Magnetization steps of spins 1 and 3/2 on a pair of 4-rings joined through a linking site

Sites 1, 5 have spin s = 3/2; sites 2, 3, 4, 6, 7, 8, 9 have spin s = 1. H = Σ J Sᵢ·Sⱼ over 10 bonds:
J = 4 on 1–2, 1–4, 1–9, 5–6, 5–8, 5–9
J = 3 on 2–3, 3–4, 6–7, 7–8
Bound the lowest energy E(S) of each total spin. With M the total Sᶻ, which M are provably the ground state's in H − hM?

Bounds on E(S) are rounded outwards (lower ones down, upper ones up), and the largest ε is rounded up. Gaps, steps and percentages come from the printed numbers.

The polarized state has E(10) = 6×6 + 4×3 = 48. A magnon Σ uᵢS⁻ᵢ lowers this by ε if εuᵢ = Σⱼ J sⱼ(uᵢ − uⱼ). Here Σⱼ J sⱼ is 12 on {1,5,9}, 9 on {2,4,6,8} and 6 on {3,7}, which leads to ε(ε − 9)²(ε − 12)(ε² − 27ε + 120)(ε³ − 27ε² + 168ε − 144) = 0. The largest ε is the top root of ε² − 27ε + 120, just under 21.3899. With each spin split into 2s spins 1/2, magnons are bosons whose hard cores and SᶻSᶻ repulsion (J > 0) only raise the energy, so E(10 − k) ≥ 48 − 21.3899k, and ε is the saturation field.

For S = 8, split H − (56/3)M into solvable pieces, whose minima add up to a lower bound. S(A) sums the spins on the sites A, and a ⊗ b → c gives the sizes of two spins and of their sum. M′ is a piece's own M:
  (4/3) S₁·S₉ − (8/3)M′ is least at 3/2 ⊗ 1 → 3/2: (4/3)×(−1) − (8/3)×(3/2) = −16/3; likewise S₅·S₉
  3 S₂·S₃ − 6M′ is least at 1 ⊗ 1 → 1: 3×(−1) − 6×1 = −9; likewise S₃·S₄, S₆·S₇ and S₇·S₈
  (8/3) S₁·S(2,4) − (28/3)M′ is least at 3/2 ⊗ 2 → 5/2: (8/3)×(−1/2) − (28/3)×(5/2) = −74/3; likewise S₅·S(6,8)
  (4/3) S₁·S(2,9) − (10/3)M′ is least at 3/2 ⊗ 2 → 3/2: (4/3)×(−3) − (10/3)×(3/2) = −9; likewise S₁·S(4,9), S₅·S(6,9) and S₅·S(8,9)
Bonds in several pieces get their full J: 8/3 + 4/3 = 4 on 1–2; 3×4/3 = 4 on 1–9 (and bonds equivalent by symmetry). The pieces' fields total 28/3 + 2×10/3 + 8/3 = 56/3 on 1, 5; 28/3 + 6 + 10/3 = 56/3 on 2, 4, 6, 8; 2×6 = 12 on 3, 7; 4×10/3 + 2×8/3 = 56/3 on 9. The field missing on single spins costs at most 2×(20/3)×1 = 40/3. The sum is −2×16/3 − 4×9 − 2×74/3 − 4×9 − 40/3 = −436/3, so at M = S, E(S) ≥ −436/3 + (56/3)S.

A moment bound minimizes ⟨H⟩ requiring only ⟨O†O⟩ ≥ 0 for spin polynomials O of a given degree (at degree 3, scalars and vectors on connected sites), and that S² acts as S(S+1) in the moments used. From degree 2 it also uses two facts about a sector's lowest state: ⟨[H, Sᵢ·Sⱼ×Sₖ]⟩ = 0, and ⟨[O, [H, O]]⟩ ≥ 0 for O = Σ c Sᵢ·Sⱼ. At S = 8 the sizes are 13 (<0.1 s), 181 (0.1 s) and 403 (0.2 s) moments. Certified bounds on E(S), with the pieces retuned for each S:
S | multiplets | magnons ≥ | pieces ≥ | degree 1 ≥ | degree 2 ≥ | degree 3 ≥ | trial ≤
9 | 8 | 26.610 | 25.090 | −9.684 | 26.096 | 26.609 | 26.611
8 | 36 | 5.220 | 4.000 | −26.463 | 7.091 | 7.715 | 7.807
7 | 113 | −16.170 | −13.412 | −41.072 | −9.367 | −8.710 | −8.487
6 | 272 | −37.560 | −29.177 | −53.611 | −23.458 | −22.821 | −22.566
5 | 524 | −58.950 | −41.715 | −64.176 | −35.287 | −34.707 | −34.339
4 | 825 | −80.340 | −52.000 | −72.850 | −44.946 | −44.432 | −44.081
3 | 1064 | −101.730 | −60.000 | −79.704 | −52.558 | −52.105 | −51.687
2 | 1100 | −123.120 | −65.143 | −84.794 | −58.229 | −57.865 | −57.543
1 | 841 | −144.510 | −66.000 | −88.164 | −61.989 | −61.734 | −61.488
0 | 316 | −165.899 | −66.000 | −87.645 | −63.773 | −63.668 | −63.657

Relative to the spectrum's width, about 48 + 63.657 = 111.657, the worst gaps to the trial energies are 92% for magnons (at S = 0), 7.4% for pieces (at S = 3), 33% for degree 1 (at S = 9), 0.85% for degree 2 (at S = 5) and 0.37% for degree 3 (at S = 3).

M = S is lowest wherever its trial energy − hS is below the lower bound − hS′ of every other spin S′. That proves these steps below saturation:
  M = 0 between h = 0 and −61.734 + 63.657 = 1.923
  M = 1 between h = −61.488 + 63.668 = 2.18 and −57.865 + 61.488 = 3.623
  M = 2 between h = −57.543 + 61.734 = 4.191 and −52.105 + 57.543 = 5.438
  M = 3 between h = −51.687 + 57.865 = 6.178 and −44.432 + 51.687 = 7.255
  M = 4 between h = −44.081 + 52.105 = 8.024 and −34.707 + 44.081 = 9.374
  M = 5 between h = −34.339 + 44.432 = 10.093 and −22.821 + 34.339 = 11.518
  M = 6 between h = −22.566 + 34.707 = 12.141 and −8.71 + 22.566 = 13.856
  M = 7 between h = −8.487 + 22.821 = 14.334 and 7.715 + 8.487 = 16.202
  M = 8 between h = 7.807 + 8.71 = 16.517 and 26.61 − 7.807 = 18.803
  M = 9 between h = 26.611 − 7.715 = 18.896 and 48 − 26.611 = 21.389
The widest of these, at 9/10 of the full M, spans 12% of the saturation field. The graph is bipartite, so Lieb–Mattis gives S = 0 at h = 0 without any numerics.